Band minimum with Rashba spin–orbit coupling, in a rectangular lattice with plane group pg

A spin-½ particle in the infinite plane has H = p² + 0.6 p₁σy − 0.6 p₂σx + V, where p₁ and p₂ are the components of −i∇ along ∇x and across it (on the side of ∇y), and

V = 0.5 C₁ + 0.3 C₂ − 0.2 C₃
C₁ = cos x
C₂ = sin x sin y
C₃ = sin 2x cos y

The coordinates are the phases bᵢ·r of the cell's reciprocal basis, so ∇² = ∂x² + 2∂y², with energies in units of ħ²b₁²/2m. Reciprocal vectors G = (h, j) have integer entries, and |G|² = h² + 2j². Bound its least energy E₁ over all Bloch vectors.

Bounds are rounded outwards (lower ones down, upper ones up), and squared distances are rounded up. Percentages come from the printed numbers.

Term by term V ≥ −(0.5×1 + 0.3×1 + 0.2×1) = −1, and subdividing the cell proves V ≥ v = −0.665. First bound E₀, the least energy of p² + V, whose eigenfunction is positive and so fully symmetric.

function | t = p² | mean square
f₁ = 1 | 0 | 1
f₂ = cos x | 1 | 1/2
f₃ = sin x sin y | 3 | 1/4
f₄ = sin x cos y | 3 | 1/4
f₅ = cos 2x | 4 | 1/2
f₆ = sin 2x sin y | 6 | 1/4
f₇ = sin 2x cos y | 6 | 1/4
f₈ = sin 3x cos y | 11 | 1/4

C₁f₁ = f₂
C₂f₁ = f₃
C₃f₁ = f₇
Vf₁ = 0.5 f₂ + 0.3 f₃ − 0.2 f₇
C₁f₂ = (1/2) f₁ + (1/2) f₅
C₂f₂ = (1/2) f₆
C₃f₂ = (1/2) f₄ + (1/2) f₈
Vf₂ = 0.25 f₁ − 0.1 f₄ + 0.25 f₅ + 0.15 f₆ − 0.1 f₈

Orthogonal to f₁ and f₂, p² + V ≥ t + v ≥ 3 − 0.665 = 2.335. So E = −0.125 is a lower bound if the Schur complement of p² + V − E on f₁ and f₂ is nonnegative. Each other function lowers that by at most the product of its couplings over t + v − E, which leaves [[a, b], [b, c]], with
a = 0.125 − 0.0225/2.46 − 0.01/5.46 ≥ 0.114
c = 0.5625 − 0.0025/2.46 − 0.03125/3.46 − 0.005625/5.46 − 0.0025/10.46 ≥ 0.5511
b = 0.25
As a > 0 and ac ≥ b², E₀ ≥ −0.125. From above, f₁ + u f₂ has energy (0.5 u + 0.5 u²)/(1 + 0.5 u²), and u = −0.45 gives E₀ ≤ −0.112. More functions give −0.1223 ≤ E₀ ≤ −0.1222.

Without V the least energy is min [p² − 0.6 |p|] = −0.09, so E₁ ≥ −0.755. Multiplying the minimizing spinor plane wave by that eigenfunction gives E₁ ≤ E₀ − 0.09 ≤ −0.212. Completing squares, H = (p₁ + 0.3σy)² + (p₂ − 0.3σx)² − 0.18 + V. A gauge field, even a matrix one, can't bring the kinetic energy below that of the spinor's modulus, so this diamagnetic inequality gives E₁ ≥ E₀ − 0.18 ≥ −0.303. Or give a share s of p² to the spin terms and the rest to V, and add the two parts' least energies. These rows include the best of s = 0.1, 0.2, …, 0.9:

s | spin part ≥ | lattice part ≥ | E₁ ≥
0.4 | −0.225 | −0.181 | −0.406
0.6 | −0.150 | −0.233 | −0.383
0.8 | −0.113 | −0.317 | −0.430

V's symmetries, with the spin turned to match, and time reversal leave 1/4 of the zone, a quadrilateral with corners Γ = (0, 0), X = (1/2, 0), Y = (0, 1/2) and S = (1/2, 1/2). Keep 86 spinor waves, and use H ≥ p² − 0.6 |p| − 0.665 on the rest, with |p| ≥ |G| − max |k|, in a Schur complement at energy 0.8, to get a lower matrix. Cut the domain into cells, and let μ be the lower matrix's least eigenvalue at k, which is at most the lowest band there. For any point c, μ − |k − c|² is concave in k, so its least value at the corners bounds the whole cell. With rounded entries, eight triangles give E₁ ≥ −0.259:

corners | μ there | c | squared distance to c | least difference
Γ, Y, (1/4, 1/4) | −0.163, −0.069, −0.231 | (0.1, 0.2) | 0.090, 0.190, 0.028 | −0.259
Γ, (1/4, 0), (1/4, 1/4) | −0.163, −0.212, −0.231 | (0.22, 0.14) | 0.088, 0.041, 0.026 | −0.257
(1/4, 0), (3/8, 1/8), (1/4, 1/4) | −0.212, −0.233, −0.231 | (0.25, 0.14) | 0.040, 0.017, 0.025 | −0.256
(1/4, 0), X, (3/8, 1/8) | −0.212, −0.189, −0.233 | (0.34, 0.09) | 0.025, 0.042, 0.004 | −0.237
(1/4, 1/4), Y, S | −0.231, −0.069, −0.032 | (0.23, 0.27) | 0.002, 0.159, 0.179 | −0.233
(1/4, 1/4), (3/8, 1/8), (1/2, 1/4) | −0.231, −0.233, −0.220 | (0.35, 0.2) | 0.015, 0.012, 0.028 | −0.248
(1/4, 1/4), (1/2, 1/4), S | −0.231, −0.220, −0.032 | (0.35, 0.25) | 0.010, 0.023, 0.148 | −0.243
(3/8, 1/8), X, (1/2, 1/4) | −0.233, −0.189, −0.220 | (0.45, 0.16) | 0.009, 0.054, 0.019 | −0.243

Ritz's value at about (0.102, 0.195), found by the bisection below, gives E₁ ≤ −0.240881. The slack is the distance to the best upper bound, as a share of E₀ − E₁ ≈ 0.119. Now bisect the worst cell repeatedly, each half keeping its parent's bound if that is better. Here the corner values and distances aren't rounded.

method | E₁ ≥ | slack | time
diamagnetic | −0.303 | 52% | –
sharing, s = 0.6 | −0.383 | 119% | –
two triangles | −0.298 | 48% | 11 ms
eight triangles | −0.257 | 14% | 62 ms
30 triangles | −0.24183 | 0.80% | 0.2 s
120 triangles | −0.240911 | 0.025% | 1.0 s

So −0.240911 ≤ E₁ ≤ −0.240881. At Γ the band is at least −0.163, so the minimum isn't there. The spin terms gain between 1.31 and 1.32 times what they do without V. At other couplings:

spin–orbit terms times | E₀ − E₁ | without V | a near-best k
0.5 | [0.030, 0.031] | 0.023 | (0, 0.10)
1 | [0.118, 0.119] | 0.090 | (0.10, 0.20)
1.5 | [0.279, 0.280] | 0.203 | (0.50, 0.24)